Building a superpotential for the Gaussian-screened Coulomb potential, one function at a time

In the continuum in three dimensions, H = −½∇² + V(r) in atomic units, with V(r) = −e^(−0.001r²)/r. Bound the lowest level E with ℓ = 0 and with ℓ = 1 by factorizing H. Errors are relative to the binding energy.

Bounds are rounded outwards (lower ones down, upper ones up). Errors come from the printed numbers, unless stated otherwise; those marked "under" are worst cases, rounded up.

For ℓ = 0 and any φ(r), let A = d/dr − 1/r + φ. On reduced radial functions H = ½A†A + L, where L = V + ½(φ′ + 2φ/r − φ²), so E ≥ inf L (Barta), as A†A ≥ 0. If the solution of Au = 0 has a finite norm and energy, it gives the upper bound ⟨L⟩. Maximizing inf L is a convex problem. Of 27 candidate terms, each step adds the one that does best and can be rounded and proved in interval arithmetic, with near ties going to the shorter formula. A few of the others, picked by rank, are compared with it, using unrounded and uncertified optima. The tables give each step's bounds, L at a few radii, and the time to round and prove the lower bound. Errors are measured from the middle of the node count's interval.

1. Alone, a constant leaves an error of 0.30%. Using 1/(5 + r) instead would make it 57 times as large, and using e^(−0.2r) instead would make it 67 times as large. With φ = 1, L = 1/r − 0.5 − e^(−0.001r²)/r ≥ −0.5, tightest at r = 0 and ∞. Here u = r exp(−r).
2. Adding 1/(5 + r) removes 55% of the error. That gain would be 97% as large with e^(−0.2r), 29% with 1/r and under 1% with r e^(−r). With φ = 0.999 + 0.01/(5 + r), L = 0.999/r − 0.4990005 − e^(−0.001r²)/r + 0.01/(r(5 + r)) − 0.00999/(5 + r) − 0.00505/(5 + r)² ≥ −0.49918, tightest at r ≈ 0.84. Here u = r (5 + r)^(−0.01) exp(−0.999r).
3. Adding r/(25 + r²) removes 91% of the error. That gain would be 98% as large with r e^(−0.04r²), 80% with e^(−0.2r) and under 1% with 1/r. With φ = 0.996 + 0.0201/(5 + r) + 0.0415r/(25 + r²), L = 0.996/r − 0.496008 − e^(−0.001r²)/r + 0.0201/(r(5 + r)) − 0.0200196/(5 + r) + 0.06225/(25 + r²) − 0.041334r/(25 + r²) − 0.010252005/(5 + r)² − 0.00083415r/((5 + r)(25 + r²)) − 0.042361125r²/(25 + r²)² ≥ −0.498568, tightest at r ≈ 0.27 and 1.7.
4. Adding e^(−0.2r) removes 45% of the error. That gain would be 98% as large with r e^(−0.04r²). With φ = 0.9985 + 0.07/(5 + r) + 0.025r/(25 + r²) − 0.01239e^(−0.2r), φ′ = −0.07/(5 + r)² − 0.025(5 + r)(r − 5)/(25 + r²)² + 0.002478e^(−0.2r) and L ≥ −0.49854, tightest at r ≈ 0.51 and 2.2.
5. Adding r e^(−0.5r) removes 96% of the error. That gain would be 98% as large with e^(−0.5r). With φ = 0.9985 + 0.245/(5 + r) − 0.01547r/(25 + r²) − 0.04749e^(−0.2r) + 0.001876r e^(−0.5r), φ′ = −0.245/(5 + r)² + 0.01547(5 + r)(r − 5)/(25 + r²)² + 0.009498e^(−0.2r) + 0.000938(2 − r)e^(−0.5r) and L ≥ −0.4985065, tightest at r ≈ 0.42, 1.5 and 3.4.

A validated node count gives −0.498505203 < E < −0.498505202.
step | lower | error | upper | error | L(0.2) | L(0.66) | L(1.3) | L(2.4) | L(5) | time
1 | −0.5 | 0.30% | −0.4985037 | 0.00030% | −0.4998 | −0.4993 | −0.4987 | −0.4976 | −0.4951 | 5 ms
2 | −0.49918 | 0.14% | −0.49850423 | 0.00020% | −0.49629 | −0.49910 | −0.49896 | −0.49790 | −0.49511 | 30 ms
3 | −0.498568 | 0.013% | −0.498505110 | 0.000019% | −0.498558 | −0.498543 | −0.498556 | −0.498510 | −0.49689 | 90 ms
4 | −0.49854 | 0.0070% | −0.498505183 | 3.9×10⁻⁶% | −0.498378 | −0.498533 | −0.498514 | −0.498536 | −0.497716 | 0.1 s
5 | −0.4985065 | 0.00026% | −0.4985052026 | under 2×10⁻⁷% | −0.4984979 | −0.4985056 | −0.4985063 | −0.4985051 | −0.4984686 | 0.2 s

Refitting without one term multiplies the final unrounded error by 89 (a constant), 37 (1/(5 + r)), 11 (r/(25 + r²)), 35 (e^(−0.2r)) and 27 (r e^(−0.5r)). At step 5 the dual optimum (uncertified), the lowest-energy distribution that these terms can't rule out, puts probabilities 0.22, 0.65 and 0.13 at r ≈ 0.421, 1.48 and 3.40. Its ⟨r⟩ ≈ 1.50 and ⟨V⟩ ≈ −0.998 compare with the true 1.50 and −1.00.

For ℓ = 1, L = V + ½(φ′ + 4φ/r − φ²).

1. Alone, a constant leaves an error of 4.0%. Using 1/(20 + r) instead would make it 2.4 times as large, and using e^(−0.05r) instead would make it 2.8 times as large. With φ = 0.5, L = 1/r − 0.125 − e^(−0.001r²)/r ≥ −0.125, tightest at r = 0 and ∞. Here u = r² exp(−0.5r).
2. Adding 1/(20 + r) removes 72% of the error. That gain would be 99% as large with e^(−0.05r). With φ = 0.492 + 0.4/(20 + r), L = 0.984/r − 0.121032 − e^(−0.001r²)/r + 0.8/(r(20 + r)) − 0.1968/(20 + r) − 0.28/(20 + r)² ≥ −0.1215, tightest at r ≈ 4.1. Here u = r² (20 + r)^(−0.4) exp(−0.492r).
3. Adding r/(400 + r²) removes 97% of the error. That gain would be 99% as large with r e^(−0.0025r²). With φ = 0.47 + 0.606/(20 + r) + 1.267r/(400 + r²), L = 0.94/r − 0.11045 − e^(−0.001r²)/r + 1.212/(r(20 + r)) − 0.28482/(20 + r) + 3.1675/(400 + r²) − 0.59549r/(400 + r²) − 0.486618/(20 + r)² − 0.767802r/((20 + r)(400 + r²)) − 2.0696445r²/(400 + r²)² ≥ −0.120192, tightest at r ≈ 2.0 and 5.7.

A validated node count gives −0.120152342 < E < −0.120152340.
step | lower | error | upper | error | L(1) | L(2.7) | L(4.6) | L(7.1) | L(10) | time
1 | −0.125 | 4.0% | −0.120102 | 0.042% | −0.1240 | −0.1223 | −0.1204 | −0.1181 | −0.1155 | 6 ms
2 | −0.1215 | 1.1% | −0.120138 | 0.012% | −0.1079 | −0.1204 | −0.1214 | −0.1198 | −0.1173 | 40 ms
3 | −0.120192 | 0.033% | −0.12015210 | 0.00020% | −0.120093 | −0.120184 | −0.120184 | −0.120166 | −0.119843 | 70 ms

At step 3 the dual optimum (uncertified), the lowest-energy distribution that these terms can't rule out, puts probabilities 0.25 and 0.75 at r ≈ 2.01 and 5.79. Its ⟨r⟩ ≈ 4.85 and ⟨V⟩ ≈ −0.249 compare with the true 4.90 and −0.250.

These factorizations alone put the excitation energy between 0.378313 and 0.378355.